The best shape of cluster for the Kondo–Hubbard model on the checkerboard lattice at n = 1

Spin-½ electrons move on an infinite two-dimensional lattice with sites A and B in each cell. Each site i also has a localized spin ½, labelled i′. Each cell's bonds, with the far end's cell offset in brackets, are of two types:
  α (sides): A–B, A–B(1,0), B–A(0,1), A–B(1,−1), with t = 1
  β (diagonals): A–A(1,0), B–B(0,1), with t = 0.5
Each site has six bonds.

  H = −Σ_bonds t T_ij + Σ_sites [U d_i + J_K S_i·S_i′],

with T_ij = Σ_σ (c†_iσ c_jσ + h.c.), n_i = n_i↑ + n_i↓, d_i = n_i↑ n_i↓ and S_i the spin at i. Here U = 8 and J_K = 4. There is n = 1 electron per site, and e is the ground-state energy per site.

Which of these clusters of five sites gives the highest lower bound on e? Sites are named by position, so B10 is site B of cell (1,0).
  (a) A00 A01 A10 B10 A11
  (b) A00 B00 A01 B01 B10
  (c) A02 B10 B11 A12 B12
  (d) A01 B01 B10 A11 B11

Bounds are rounded outwards (lower ones down, upper ones up). Gaps come from the printed numbers.

Averaging a ground state over the lattice's symmetries keeps its energy and gives equivalent terms equal means. All sites are equivalent. So if a cluster operator h has the same total coefficient, for each type of term, as one cell of H − μ Σ n_i, then 2e − 2μ = ⟨h⟩, which is at least the lowest level λ of h over all sectors of particle number and Sᶻ. Each bound has its own best μ, and a cluster's means refer to a mixture of the lowest states of h with the right density. A cell has four α bonds and two β bonds, so with the sites numbered as listed, equal weights are:
cluster | bonds | shape | weight of a bond (α, β) | of a site
(a) | α 14 24 34 45, β 13 25 | two triangles | 1, 1 | 2/5
(b) | α 12 15 23 34 35, β 24 | triangle, 4-ring | 4/5, 2 | 2/5
(c) | α 13 15 34 45, β 14 23 35 | four triangles, one dangling site | 1, 2/3 | 2/5
(d) | α 12 13 15 34 45, β 14 35 | four triangles, one dangling site | 4/5, 1 | 2/5

Upper bounds come from trial states. Uncorrelated sites, filled at random so as to minimize just the on-site terms, have energy −3. A Fermi sea among frozen local spins (hardly any net spin) gives e ≤ −1.3809. Separate strips holding 2/3 of the bonds, in matrix-product states of bond dimension 50, give e ≤ −3.1185. A gap is the distance from a lower bound to −3.1185, relative to the energy −3 + 3.1185 = 0.1185 gained over the uncorrelated sites.

Each bound is at its best μ. N lists the particle numbers in one optimal mixture, with uncertified probabilities.
cluster | equal weights | optimized weights | gap | N | seconds
(a) | −3.4489 | −3.3167 | 167% | 5 | 0.7
(b) | −3.4095 | −3.3250 | 174% | 4 (0.007), 5 (0.986), 6 (0.007) | 11
(c) | −3.4274 | −3.3336 | 182% | 4 (0.024), 5 (0.953), 6 (0.023) | 2
(d) | −3.3528 | −3.2467 | 108% | 4 (0.005), 5 (0.990), 6 (0.005) | 4

Cluster (d) is best either way. Reweighting helps (a) most, by 0.1322.

The weights of (c), at μ = 4.58, round to
  h = −2.87(T_13 + T_34)/2 − 1.13(T_15 + T_45)/2 − 0.23 T_14 − 0.32 T_23 − 0.45 T_35 + 1.09(S_1·S_1′ + S_4·S_4′)/2 + 5.35 S_3·S_3′ + 1.56 S_5·S_5′ + 7.1(d_1 + d_4)/2 + 7.89 d_3 + 1.01 d_5 − 4.27(n_1 + n_4)/2 − 3.98 n_3 − 0.91 n_5.
With 0, 1, 2, … electrons the lowest levels are about 0.00, −8.72, −11.75, −14.03, −15.827, −15.827, −15.827, −14.82, −12.94, −10.82, −2.32. The proved minimum gives e ≥ [−15.8271 + 4.58 × 2]/2 ≥ −3.3336.

The weights of (a), at μ = 0.99, round to
  h = −4(T_14 + T_24 + T_34 + T_45)/4 − (T_13 + T_25)/2 + 3.48(S_1·S_1′ + S_2·S_2′ + S_3·S_3′ + S_5·S_5′)/4 + 4.52 S_4·S_4′ + 6.37(d_1 + d_2 + d_3 + d_5)/4 + 9.63 d_4 + 1.18(n_1 + n_2 + n_3 + n_5)/4 − 3.16 n_4.
The levels are about 0.00, −7.13, −7.86, −8.54, −8.579, −8.613, −6.37, −4.09, −1.18, 1.73, 12.04. The proved minimum gives e ≥ [−8.6134 + 0.99 × 2]/2 = −3.3167.

For (d), at μ = 3.92, h is the sum over rows of the coefficient times the average of the operators.
operators | equal share | mean at equal shares (uncertified) | optimized coefficient, rounded
T_ij on α bonds, total −4:
  T_12 | 1/5 | 0.34 | −1.28
  T_13, T_15 | 2/5 | 0.32 | −2.64
  T_34, T_45 | 2/5 | 0.32 | −0.08
T_ij on β bonds, total −1:
  T_14 | 1/2 | 0.18 | −0.96
  T_35 | 1/2 | 0.18 | −0.04
S_i·S_i′, total 8:
  S_1·S_1′ | 1/5 | −0.68 | 7.73
  S_2·S_2′ | 1/5 | −0.73 | 0.09
  S_3·S_3′, S_5·S_5′ | 2/5 | −0.70 | 0.18
  S_4·S_4′ | 1/5 | −0.70 | 0
d_i, total 16:
  d_1 | 1/5 | 0.04 | 15.35
  d_2 | 1/5 | 0.01 | −0.15
  d_3, d_5 | 2/5 | 0.03 | 0.52
  d_4 | 1/5 | 0.03 | 0.28
n_i, total −7.84:
  n_1 | 1/5 | 1.00 | −7.32
  n_2 | 1/5 | 1.00 | 0.07
  n_3, n_5 | 2/5 | 1.00 | −0.39
  n_4 | 1/5 | 1.00 | −0.2
The levels are about 0.00, −13.57, −13.93, −14.16, −14.332, −14.333, −14.338, −14.26, −14.10, −13.93, 0.32. The proved minimum gives e ≥ [−14.3379 + 3.92 × 2]/2 ≥ −3.2490. A separate certificate, not shown, has less rounded coefficients, and its own minimum over all particle numbers gives −3.2467. Equal weights let ⟨S_1·S_1′⟩ exceed ⟨S_2·S_2′⟩ by 0.05, and the optimum brings both to about −0.71.

The gap 0.1282 of (d) splits among the terms of H by the difference of their uncertified means:
term | coefficient per site | mean in the bound | in the best trial state | part of the gap
T_ij on α bonds | −2 | 0.22743 | 0.11192 | 0.231
T_ij on β bonds | −0.5 | 0.16148 | 0.03608 | 0.063
S_i·S_i′ | 4 | −0.71483 | −0.73628 | −0.086
d_i | 8 | 0.01853 | 0.00855 | −0.080

Two shapes can share H, each adding its own λ. Pairing (d) with (a) gives −3.2427. No other pair was tried.

Result: −3.2427 ≤ e ≤ −3.1185, a gap of 105%. The lower bound comes from pairing (d) with (a), by a separate certificate that is not shown.

With J_K and U tripled, the optimized bounds become (a) −9.0988, (b) −9.1003, (c) −9.1026 and (d) −9.0761, so the lead is unchanged.